Ising triangular-lattice fragment of five spins with a mode that stretches two bonds

With Pauli matrices X, Y, Z, and no cut-off on the quanta, whose energy is the unit,
H = h + a†a + gV(a + a†), g = 0.5,
h = X₁ + X₂ + X₃ + X₄ + X₅ − 0.5(Z₁Z₂ + Z₂Z₃ + Z₂Z₄ + Z₂Z₅ + Z₃Z₄ + Z₄Z₅),
V = Z₁Z₂ + Z₄Z₅.
Enclose the lowest energy E.

Bounds are rounded outwards (lower ones down, upper ones up). Gaps come from the printed numbers.

h has the lowest level −5.501. With |A|² = A†A, dropping |a + gV|² leaves h − 0.25V² ≥ −6.105, where
V² = 2 + 2Z₁Z₂Z₄Z₅.
The bound ignores the commutators
C = [h, V] = −2i(Y₁Z₂ + Z₁Y₂ + Y₄Z₅ + Z₄Y₅),
D = [V, C] = −4(X₁ + X₂ + X₄ + X₅),
C†C = 16 + 8(X₁X₂ + X₄X₅) + 8(Y₁Z₂Y₄Z₅ + Y₁Z₂Z₄Y₅ + Z₁Y₂Y₄Z₅ + Z₁Y₂Z₄Y₅).

Eigenstates have ⟨[H, Va]⟩ = ⟨(C − V)a − gV²⟩ = 0. Adding cg times this and its adjoint turns the square into |a + g(1 − c)V − gcC|², and leaves h − g²[(1 + c²)V² − c(1 − c)D + c²C†C]. Its lowest level, a lower bound on E for any c, is at least −5.969 at c = 0.05, −5.887 at 0.1, −5.859 at 0.15, −5.886 at 0.2 and −5.972 at 0.25 (near the best of eleven values tried, 10 ms in all). For c = 0.15 the operator is
h − 0.255625V² + 0.031875D − 0.005625C†C = −0.60125 + 0.8725(X₁ + X₂ + X₄ + X₅) + X₃ − 0.045(X₁X₂ + X₄X₅) − 0.5(Z₁Z₂ + Z₂Z₃ + Z₂Z₄ + Z₂Z₅ + Z₃Z₄ + Z₄Z₅) − 0.045(Y₁Z₂Y₄Z₅ + Y₁Z₂Z₄Y₅ + Z₁Y₂Y₄Z₅ + Z₁Y₂Z₄Y₅) − 0.51125Z₁Z₂Z₄Z₅.

The adiabatic bound works with the coordinate q = (a + a†)/2 instead. The zero-point energy of an oscillator of frequency κ gives a†a ≥ (1 − κ²)q² − (1 − κ)/2, and what is left can be minimized at each q. The lowest level of h + qV is concave in q, so it lies above its chords, and its slope is at most 2 in size. At q = −1.2, −1, …, 1.2 it is at least −6.881, −6.589, −6.316, −6.066, −5.844, −5.654, −5.501, −5.388, −5.318, −5.292, −5.311, −5.371, −5.472. With κ = 0.4 the worst piece is −5.316 + 1.25q + 0.84q² − 0.3, at q ≈ −0.744, so E ≥ −6.082. A finer and wider grid gives −6.079 at κ = 0.4, and a coherent state at q = −0.6 gives E ≤ −5.705.

Ritz gives −5.700 with 1 quantum, −5.762 with 2, −5.78384 with 4 and −5.7847064 with 8. From below, E ≥ x if every 32×32 pivot Fₙ = h + n − x − (n + 1)g²VFₙ₊₁⁻¹V is positive, where a completed square shows Fₙ ≥ n/2 for large n. With that and Ritz at 17 quanta, E is in [−5.7847066, −5.7847065] (50 ms). Relative to the shift from h's level (≈ 0.284) the gaps are 113% (square), 26% (commutator) and 104% (adiabatic).

uncertified means | h | V² | D | C†C
lowest level at c = 0 | −5.46 | 2.58 | 13.09 | 25.45
at c = 0.15 | −5.42 | 2.66 | 12.28 | 25.74
Ritz state, with ⟨a†a⟩ ≈ 0.32 | −5.34 | 2.67 | 11.83 | 27.43

As g varies, with the lower bounds on the left:
g | square | commutator (c) | adiabatic (κ) | E | coherent state
0.125 | −5.536 | −5.520 (0.15) | −5.595 (0.9) | [−5.514, −5.513] | −5.507
0.25 | −5.644 | −5.578 (0.15) | −5.715 (0.75) | [−5.557, −5.556] | −5.532
0.375 | −5.830 | −5.685 (0.15) | −5.868 (0.6) | [−5.639, −5.638] | −5.587
0.5 | −6.105 | −5.859 (0.15) | −6.079 (0.4) | [−5.785, −5.784] | −5.705
0.75 | −6.972 | −6.573 (0.15) | −6.870 (0.15) | [−6.466, −6.465] | −6.405
1 | −8.355 | −7.957 (0.1) | −8.350 (0.05) | [−7.890, −7.889] | −7.865